The Neumann gap of an undecomino

· · A B ·
· · C · ·
· D E F G
H I · J ·
K · · · ·

With ∂ψ/∂n = 0 on the boundary of these 11 unit squares, the continuum −∇² has λ₁ = 0. Bound λ₂. How good are the upper bounds from its area and moments?

Bounds are rounded outwards (lower ones down, upper ones up). Widths and ratios come from the printed bounds.

Let m be the mean of ψ on a square. Over adjacent pairs, Σ(m − m′)² ≤ ∫|∇ψ|², and the variance within the squares is at most ∫|∇ψ|²/π². Adding the variances between and within them gives 1/λ₂ ≤ 1/a + 1/π², where a is the gap of the squares' graph Laplacian.

The graph is a tree. Join every pair of squares by its path. By Cauchy–Schwarz, 11/a is at most the largest total length of the paths through one link.

link | smaller side | sizes | each side's summed distances to it | total length
DE | DHIK | 4, 7 | 6, 11 | 4×7 + 7×6 + 4×11 = 114
DI | HIK | 3, 8 | 3, 18 | 3×8 + 8×3 + 3×18 = 102
CE | ABC | 3, 8 | 3, 15 | 3×8 + 8×3 + 3×15 = 93
EF | FGJ | 3, 8 | 2, 16 | 3×8 + 8×2 + 3×16 = 88
HI | HK | 2, 9 | 1, 26 | 2×9 + 9×1 + 2×26 = 79
AC | AB | 2, 9 | 1, 23 | 2×9 + 9×1 + 2×23 = 73
HK | K | 1, 10 | 0, 35 | 10 + 35 = 45
AB | B | 1, 10 | 0, 32 | 10 + 32 = 42
FG | G | 1, 10 | 0, 25 | 10 + 25 = 35
FJ | J | 1, 10 | 0, 25 | 10 + 25 = 35

So a ≥ 11/114 and λ₂ ≥ 0.0955. The Laplacian has the diagonal (2, 1, 2, 2, 3, 3, 1, 2, 2, 1, 1). With 0.144 taken off it, the pivots are 1.86, 0.317, 0.402, 1.86, −0.170, 8.73, 0.742, 1.86, 1.16, 0.573, 0.00063. Only E's is negative, so a > 0.144 and λ₂ ≥ 0.141. From above, try a bilinear ψ with these corner values:

  ·   · −12 −13 −13   ·
  ·   · −10 −11 −14   ·
  ·   7  −1  −6 −10 −11
 20  14   7  −7 −10 −11
 21  19  15 −10  −9   ·
 23  23   ·   ·   ·   ·

Summed from A to K, ∫|∇ψ|² = (30 + 24 + 364 + 676 + 696 + 76 + 6 + 166 + 444 + 28 + 64)/6 = 429, ∫ψ² = (4776 + 5862 + 1942 + 1978 + 438 + 2488 + 3972 + 12400 + 7026 + 2926 + 16672)/36 = 1680 and ∫ψ = −1/4. Without its mean, ψ gives λ₂ ≤ 0.256. On triangles of diameter h, Crouzeix–Raviart elements with Liu's correction, and conforming linear ones, give these lower and upper bounds:

h | edges | lower | upper | width/upper | time
1 | 78 | 0.177 | 0.259 | 32% | 10 ms
1/2 | 288 | 0.194 | 0.228 | 15% | 20 ms
1/4 | 1104 | 0.203 | 0.216 | 6.0% | 30 ms
1/8 | 4320 | 0.2068 | 0.2118 | 2.4% | 0.1 s (also bounding λ₃ to λ₆)

From the picture's lower left corner, the centroid is (53/22, 5/2), the variances of x and y are 2353/1452 and 203/132, and their covariance is 8/11. So x + y, less its mean, gives λ₂ ≤ 0.434, which is 2.0 times the table's 0.2118. The disc of equal area (Szegő–Weinberger) gives 1.8412²π/11 ≤ 0.969, or 4.6 times.